Is FBS linear or bent?

Let ρ be the departure of the F–B–S angle of FBS from 180°, in radians, and model the bend as motion in a whole plane with radius ρ. In cm⁻¹,

H = −3.66∇² + V, V = 11376ρ² + 1136ρ⁴.

V was fitted to CCSD(T)/def2-TZVPP energies along a relaxed scan to ρ = 0.8 (rms error 1 cm⁻¹), and K = 3.66 comes from the mass-weighted length of that path's inner part; the rounded numbers define H. Its levels E(n, ℓ) have n radial nodes and angular momentum ℓ. Bound γ = 1 − 4[E(0,1) − E(0,0)]/[E(1,0) − E(0,0)], which is −1 for a harmonic linear molecule and +1 for a rigidly bent one. All claims are about this model, not about experiment.

Bounds, including derived ones, are rounded outwards (lower ones down, upper ones up). Slacks come from the printed numbers.

V is lowest at 180°, with harmonic quantum 2√(3.66·11376) = 408.1. Put t = ρ². The uncertainty relation in sector ℓ is ⟨−∇²⟩⟨t⟩ ≥ (ℓ + 1)², so a line under V(t) gives a bound. V exceeds its tangent at t = b by 1136(t − b)². For ℓ = 0, b = 0.02 gives −0.454 + 2√(3.66·11421.44), so E(0,0) ≥ 408.45. For ℓ = 1, b = 0.04 gives −1.818 + 4√(3.66·11466.88), so E(0,1) ≥ 817.63. For ℓ = 2, b = 0.05 gives −2.84 + 6√(3.66·11489.6), so E(0,2) ≥ 1227.5.

From above, the radial function ρ^p exp(−kt) has ⟨tʲ⟩ = (p + 1)…(p + j)/(2k)ʲ and kinetic energy 2Kk(1 + ℓ²/p), or 2Kk at ℓ = 0. For ℓ = 0, p = 0 and k = 28 give kinetic energy 204.96000 and ⟨V⟩ = 203.14286 + 0.72449, so E(0,0) ≤ 408.8274. For ℓ = 1, p = 1 and k = 28 give kinetic energy 409.92000 and ⟨V⟩ = 406.28571 + 2.17347, so E(0,1) ≤ 818.3792. For ℓ = 2, p = 2 and k = 28.1 give kinetic energy 617.07600 and ⟨V⟩ = 607.25979 + 4.31605, so E(0,2) ≤ 1228.6519.

Barta's bound, the least local energy Hψ/ψ of a nodeless radial function, can follow the shape of V. The function exp(−28.9252t)(1 + 1.43t)^0.7 has local energy

(408.81 + 1171.41t + 718.034t² + 1464.16t³ + 2323.01t⁴)/(1 + 1.43t)²,

which dips to 408.8103 at t = 0 and 408.8093 at t = 0.037. The table gives its minimum, checked by Sturm's theorem, and each bound's slack, which is its distance to the opposite bound in the last row of the final table, relative to the zero-point energy 408.8.

ℓ | Barta's function | bound | slack | slack of the tangent | slack from above
0 | exp(−28.9252t)(1 + 1.43t)^0.7 | 408.809 | 0.0044% | 0.092% | 0.00013%
1 | ρ exp(−30.3437t)(1 + 0.584t)^4.1 | 818.354 | 0.0059% | 0.18% | 0.00031%
2 | ρ² exp(−30.9884t)(1 + 0.471t)^6.4 | 1228.615 | 0.0084% | 0.28% | 0.00064%

E(1,0) has a node, so Barta's bound does not reach it. Write V = −6.220736 + 11544.128ρ² + 1136(ρ² − 0.074)², and replace the square of R = ρ² − 0.074 by RPR ≤ R², where P projects on N states of the oscillator in front, as Bazley and Fox do. That lowers every level and leaves a finite matrix. With Ritz values from above, in N + 1 states:

N | E(0,0) | E(0,1) | E(0,2) | E(1,0) | γ | time
1 | [408.46, 408.83] | [817.65, 818.38] | [1227.5, 1228.7] | [1227.4, 1229.4] | [−1.004, −0.991] | 10 ms
2 | [408.82685, 408.82687] | [818.37792, 818.37793] | [1228.6493, 1228.6494] | [1227.9, 1229.4] | [−1.0001, −0.9964] | 10 ms
3 | [408.82686, 408.82687] | [818.37792, 818.37793] | [1228.6493, 1228.6494] | [1229.3716, 1229.3717] | [−0.996484, −0.996483] | 10 ms

So in this model FBS is close to the linear limit. E(1,0) − E(0,2), which is zero for an oscillator, lies in [0.72220, 0.72240]; first order in 1136ρ⁴ gives 2·1136·3.66/11376 = 0.731.

Gaps and ratios use the printed bounds unless stated. Intermediate decimals and uncertified values are each rounded from full precision. The verdict uses the row N = 3.